Ising model on the tetragonal lattice of chains, with J₁, J₂, J₃′, W₁, W₂ and h

The infinite tetragonal lattice of chains consists of the integer points (x, y, z), with metric R² = 3x² + 3y² + z². Each site has a spin σ = ±1, and H = Σ J σᵢσⱼ + Σ W σᵢσⱼσₖ − Σ h σᵢ, counting each pair once, with couplings labelled by symmetry class. W₁ acts on every image of the straight row (0,0,0), (0,0,1), (0,0,2) (1 per site). W₂ acts on every image of the right triangle (0,0,0), (1,0,0), (0,0,1) (8 per site).

class | R² | example | pairs per site
1 | 1 | (0,0,0) to (0,0,1) | 1
2 | 3 | (0,0,0) to (1,0,0) | 2
3′ | 4 | (0,0,0) to (0,0,2), Δz = ±2 | 1

Bound the ground-state energy per site, E₀, for (J₁, J₂, J₃′, W₁, W₂, h) = (4, 1, −2, 1, 1, 21), (−12, 11, 8, 5, 4, 11) and (5, −1, 1, −1, 1, 3).

With spatial averages M = ⟨σ⟩, C = ⟨σᵢσⱼ⟩ and T = ⟨σᵢσⱼσₖ⟩, the energy per site is E = J₁C₁ + 2J₂C₂ + J₃′C₃′ + W₁T₁ + 8W₂T₂ − hM. An inequality that holds in every state of a small cluster can be averaged over all the cluster's symmetry images. That makes it a linear constraint on these moments in any configuration, periodic or not. Below, a, b, c, … are the values on a cluster's sites, in order, and brackets give the classes of their pairs. Each step adds a constraint that the last optimum violates, and minimizes E again. The steps were picked from a wider search, with the final certificate known.

For (4, 1, −2, 1, 1, 21), E = −21M + 4C₁ + 2C₂ − 2C₃′ + T₁ + 8T₂. Term by term, E ≥ −38 at the moments (M, C₁, C₂, C₃′, T₁, T₂) = (1, −1, −1, 1, −1, −1).
On the pair a (0,0,0), b (0,0,1) [in class 1], L₁ = ⟨(1−a)(1−b)⟩ = 1 − 2M + C₁ ≥ 0. It was −2 at the last optimum; now linear programming gives E ≥ −30 at (1, 1, −1, 1, −1, −1).
On (0,0,0), (1,0,0) [in class 2], L₂ = ⟨(1−a)(1−b)⟩ = 1 − 2M + C₂ ≥ 0. It was −2; now E ≥ −26 at (1, 1, 1, 1, −1, −1).
On the right triangle a (0,0,0), b (1,0,0), c (0,0,1) [ac in class 1; abc in T₂], ⟨(1−a)(1−b)(1+c) + (1+a)(1−b)(1−c)⟩ = 2 − 2M − 2C₁ + 2T₂, so L₃ = 1 − M − C₁ + T₂ ≥ 0. It was −2; now E ≥ −20 at (1/3, −1/3, −1/3, 1, −1, −1).
On (0,0,0), (0,0,1), (0,0,2) [ac in class 3′; abc in T₁], ⟨(1−a)(1−b)(1+c) + (1+a)(1−b)(1−c)⟩ = 2 − 2M − 2C₃′ + 2T₁, so L₄ = 1 − M − C₃′ + T₁ ≥ 0. It was −4/3; now E ≥ −56/3 at (1/3, −1/3, −1/3, 1, 1/3, −1).
On the rectangle a (0,0,0), b (1,0,0), c (0,0,1), d (1,0,1), add these lines, whose means follow the arrows:
  ab + cd → 2C₂
  abc + abd + acd + bcd → 4T₂
Over 2⁴ states the least sum is −2, so L₅ = 1 + C₂ + 2T₂ ≥ 0. It was −4/3; now E ≥ −16 at (1/2, 0, 0, 1, 1/2, −1/2).
The certificate is E + 16 = 8L₁ + 4L₃ + L₄ + 2L₅ + (1 − C₃′), in which no term is negative. From above, a search of periodic cells suggests σ = −1 only at (0,0,0), with periods (0,0,2), (1,1,0), (1,−1,0) (4-site cell). Per cell 2 of 4, 4 of 8 and 0 of 4 pairs are antiparallel, which matches the optimum, so E₀ = −16.
Relative to the ordering energy (a uniformly random configuration’s energy minus this one’s), 16, the gap went 138%, 88%, 63%, 25%, 17%, 0, and dropping one constraint reopens it to 100% (L₁), 50% (L₃), 9.4% (L₄) or 17% (L₅). The simpler choice of σ = −1 only where x + y − z ≡ 0 mod 3 (3-site cell) has moments (1/3, −1/3, −1/3, −1/3, −1, −1/3), so the certificate's nonzero terms are L₃ = 2/3 and 1 − C₃′ = 4/3, and it lies 4·(2/3) + 4/3 = 4 above the lower bound.

For (−12, 11, 8, 5, 4, 11), E = −11M − 12C₁ + 22C₂ + 8C₃′ + 5T₁ + 32T₂. With L₁ to L₅, E ≥ −47 at (0, 1, −1, −1, −1, 0).
On (0,0,0), (0,0,1), (0,0,2) [ab, bc in class 1; ac in 3′], ⟨(a−b+c)²⟩ = 3 − 4C₁ + 2C₃′ ≥ 1, as the sum is odd, so L₆ = 1 − 2C₁ + C₃′ ≥ 0. It was −2; now E ≥ −35 at (0, 0, −1, −1, −1, 0).
On (0,0,0), (0,0,1), (0,0,2) [ab, bc in 1; ac in 3′; abc in T₁], L₇ = ⟨(1−a)(1+b)(1−c)⟩ = 1 − M − 2C₁ + C₃′ + T₁ ≥ 0. It was −1; now E ≥ −30 at (0, 0, −1, −1, 0, 0).
The certificate is E + 30 = 3L₂ + 16L₅ + L₆ + 5L₇ + 3(1 + C₂) + 2(1 + C₃′). Take σ = −1 only where 2x + 2y + z ≡ 0, 1 mod 4 (4-site cell). Per cell 2 of 4, 8 of 8 and 4 of 4 pairs are antiparallel, which matches the optimum, so E₀ = −30.
Relative to the ordering energy, 30, the gap went 57%, 17%, 0, and dropping one constraint reopens it to 10% (L₂), 107% (L₅), 3.3% (L₆) or 17% (L₇). As C₁ = −(1/2)L₆ + (1/2)(1 + C₃′), any configuration within ε of E₀ has −(1/2)ε ≤ C₁ ≤ (1/4)ε.

For (5, −1, 1, −1, 1, 3), E = −3M + 5C₁ − 2C₂ + C₃′ − T₁ + 8T₂. With L₁ to L₇, E ≥ −17 at (0, −1, 1, −1, 1, −1).
On the sites of L₆, (a+b+c)² ≥ 1 gives L₈ = 1 + 2C₁ + C₃′ ≥ 0. It was −2; now E ≥ −15 at (0, −1, 1, 1, 1, −1).
On (0,0,0), (1,0,0), (0,0,1) [ab in class 2; abc in T₂], ⟨(1−a)(1+b)(1−c) + (1+a)(1−b)(1−c)⟩ = 2 − 2M − 2C₂ + 2T₂, so L₉ = 1 − M − C₂ + T₂ ≥ 0. It was −1; now E ≥ −12 at (−1, −1, 1, 1, 1, −1).
On the sites of L₃, ⟨(1−a)(1+b)(1−c) + (1+a)(1+b)(1+c)⟩ = 2 + 2M + 2C₁ + 2T₂, so L₁₀ = 1 + M + C₁ + T₂ ≥ 0. It was −2; now E ≥ −48/5 at (1/5, −3/5, 1/5, 1/5, 1, −3/5).
On the sites of L₇, L₁₁ = ⟨(1−a)(1−b)(1−c)⟩ = 1 − 3M + 2C₁ + C₃′ − T₁ ≥ 0. It was −8/5; now E ≥ −8 at (1/5, −3/5, 1/5, 1/5, −3/5, −3/5).
On the sites of L₅, add:
  ac + bd → 2C₁
  abc + abd + acd + bcd → 4T₂
Over 2⁴ states the least sum is −2, so L₁₂ = 1 + C₁ + 2T₂ ≥ 0. It was −4/5; now E ≥ −20/3 at (−1/3, −1/3, 1, −1/3, 1, −1/3).
The certificate is E + 20/3 = (2/3)L₈ + 2L₉ + (1/3)L₁₁ + 3L₁₂ + (2/3)(1 − T₁). Take σ = +1 only where z ≡ 0 mod 3 (3-site cell). Per cell 2 of 3, 0 of 6 and 2 of 3 pairs are antiparallel, which matches the optimum, so E₀ = −20/3.
Relative to the ordering energy, 20/3, the gap went 155%, 125%, 80%, 44%, 20%, 0, and dropping one constraint reopens it to 2.9% (L₈), 9.4% (L₉), 13% (L₁₁) or 20% (L₁₂). For general couplings the multipliers are (7J₃′ + 8W₂ − 2J₁ − h)/3 on L₈, 4J₃′ + 8W₂ − 2J₁ on L₉, (2J₁ − 4J₃′ − 8W₂ + h)/3 on L₁₁, J₁ − 2J₃′ on L₁₂, 2J₁ − 2J₂ − 4J₃′ − 8W₂ on (1 − C₂) and (4J₃′ + 8W₂ − 2J₁ − 3W₁ − h)/3 on (1 − T₁). Varying W₂ alone, the proof holds for 3/4 ≤ W₂ ≤ 1. Below 3/4 the structure is beaten by σ = −1 only where z ≡ 0 mod 2 (2-site cell), with moments (0, −1, 1, 1, 0, 0).

The searches whose results were kept took 0.07 s, with candidate clusters and inequalities already listed.